Quenched free energy of a disordered three-state Potts chain in fields

Each site of an infinite chain has one of three colours. A step adds a site, with weight u, v or w for its colour, times x if it repeats the last one. Steps are independently of type A with (u, w) = (5, 1) or B with (u, w) = (1, 5), equally likely, and x = 2 and v = 1 throughout. Bound γ = lim ⟨ln Z⟩/N = −βf per step.

Bounds are rounded outwards (lower ones down, upper ones up), as are the least and greatest ratios below. Gaps come from the printed numbers.

The state is the last colour. From the old state (row) to the new (column), the transfer matrices are A = [10 1 1; 5 2 1; 5 1 2] and B = [2 1 5; 1 2 5; 1 1 10].

By Jensen, averaging Z itself bounds γ from above: (1/2)A + (1/2)B = [6 1 3; 3 2 3; 3 1 6] has the characteristic polynomial λ³ − 14λ² + 45λ − 36 and top eigenvalue (11 + √73)/2 ≈ 9.7720, so γ ≤ 2.2796. Multiplying each type's matrix by some c > 0 only adds ⟨ln c⟩ to γ, but can improve this annealed bound (Morita). Here that gains nothing. Such weights on runs of 2, 3 and 4 steps give 2.27210, 2.271850 and 2.2718399. From below, ln Z is convex in the entries' logarithms, so each entry may be replaced by its geometric mean: [4.4721 1 2.2361; 2.2361 2 2.2361; 2.2361 1 4.4721] has eigenvalue 7.5186, and γ ≥ 2.0173.

End the product of matrices with the column e = (1, 1, 1), which doesn't change γ. A step M after the k steps W multiplies Z by a weighted mean of the ratios of WMe's components to We's, whatever came earlier. So the mean logarithms of the least and greatest ratio bound γ.
k = 0: Ae = (12, 8, 8): 8 to 12; Be = (8, 8, 12): 8 to 12. So ln 8 ≤ γ ≤ ln 12, or 2.079 ≤ γ ≤ 2.485.
k = 1: AAe = (136, 84, 84): 21/2 to 34/3; ABe = (100, 68, 72): 25/3 to 9; BAe = (72, 68, 100): 25/3 to 9; BBe = (84, 84, 136): 21/2 to 34/3. So (1/2) ln(21/2) + (1/2) ln(25/3) ≤ γ ≤ (1/2) ln(34/3) + (1/2) ln 9, or 2.235 ≤ γ ≤ 2.313.
k = 2: AAAe = (1528, 932, 932): 233/21 to 191/17; AABe = (1140, 708, 712): 285/34 to 178/21; ABAe = (888, 596, 628): 157/18 to 222/25; ABBe = (1060, 724, 776): 53/5 to 97/9; BAAe = (776, 724, 1060): 53/5 to 97/9; BABe = (628, 596, 888): 157/18 to 222/25; BBAe = (712, 708, 1140): 285/34 to 178/21; BBBe = (932, 932, 1528): 233/21 to 191/17. So 2.264 ≤ γ ≤ 2.280.
k = 3: AAAAe = (17144, 10436, 10436): 11.197 to 11.220; AAABe = (12820, 7828, 7832): 8.390 to 8.404; AABAe = (10104, 6260, 6292): 8.837 to 842/95; AABBe = (12100, 7524, 7576): 605/57 to 947/89; ABAAe = (9544, 6388, 6724): 10.707 to 10.748; ABABe = (7764, 5220, 5512): 647/74 to 8.778; ABBAe = (8968, 6116, 6548): 8.438 to 8.461; ABBBe = (11780, 8052, 8648): 589/53 to 1081/97; BAAAe = (8648, 8052, 11780): 589/53 to 1081/97; BAABe = (6548, 6116, 8968): 8.438 to 8.461; BABAe = (5512, 5220, 7764): 647/74 to 8.778; BABBe = (6724, 6388, 9544): 10.707 to 10.748; BBAAe = (7576, 7524, 12100): 605/57 to 947/89; BBABe = (6292, 6260, 10104): 8.837 to 842/95; BBBAe = (7832, 7828, 12820): 8.390 to 8.404; BBBBe = (10436, 10436, 17144): 11.197 to 11.220. The unrounded ratios give 2.2704 ≤ γ ≤ 2.2733.

Gaps are relative to the plain annealed bound's excess over the last row's midpoint, 0.0078.
k | sequences | γ ≥ | γ ≤ | gap | time
3 | 16 | 2.2704 | 2.2733 | 37% | <0.01 s
4 | 32 | 2.27158 | 2.27211 | 6.8% | <0.01 s
5 | 64 | 2.271790 | 2.271890 | 1.3% | <0.01 s
6 | 128 | 2.271830 | 2.271850 | 0.26% | <0.01 s
7 | 256 | 2.2718376 | 2.2718413 | 0.047% | <0.01 s
8 | 512 | 2.27183914 | 2.27183983 | 0.0088% | <0.01 s

The periodic chain AB = [22 13 65; 13 10 45; 13 9 50] grows at 2.1709 per step, below γ. Long pure stretches, with eigenvalues (13 + √89)/2 and (13 + √89)/2, give 2.4174, above γ.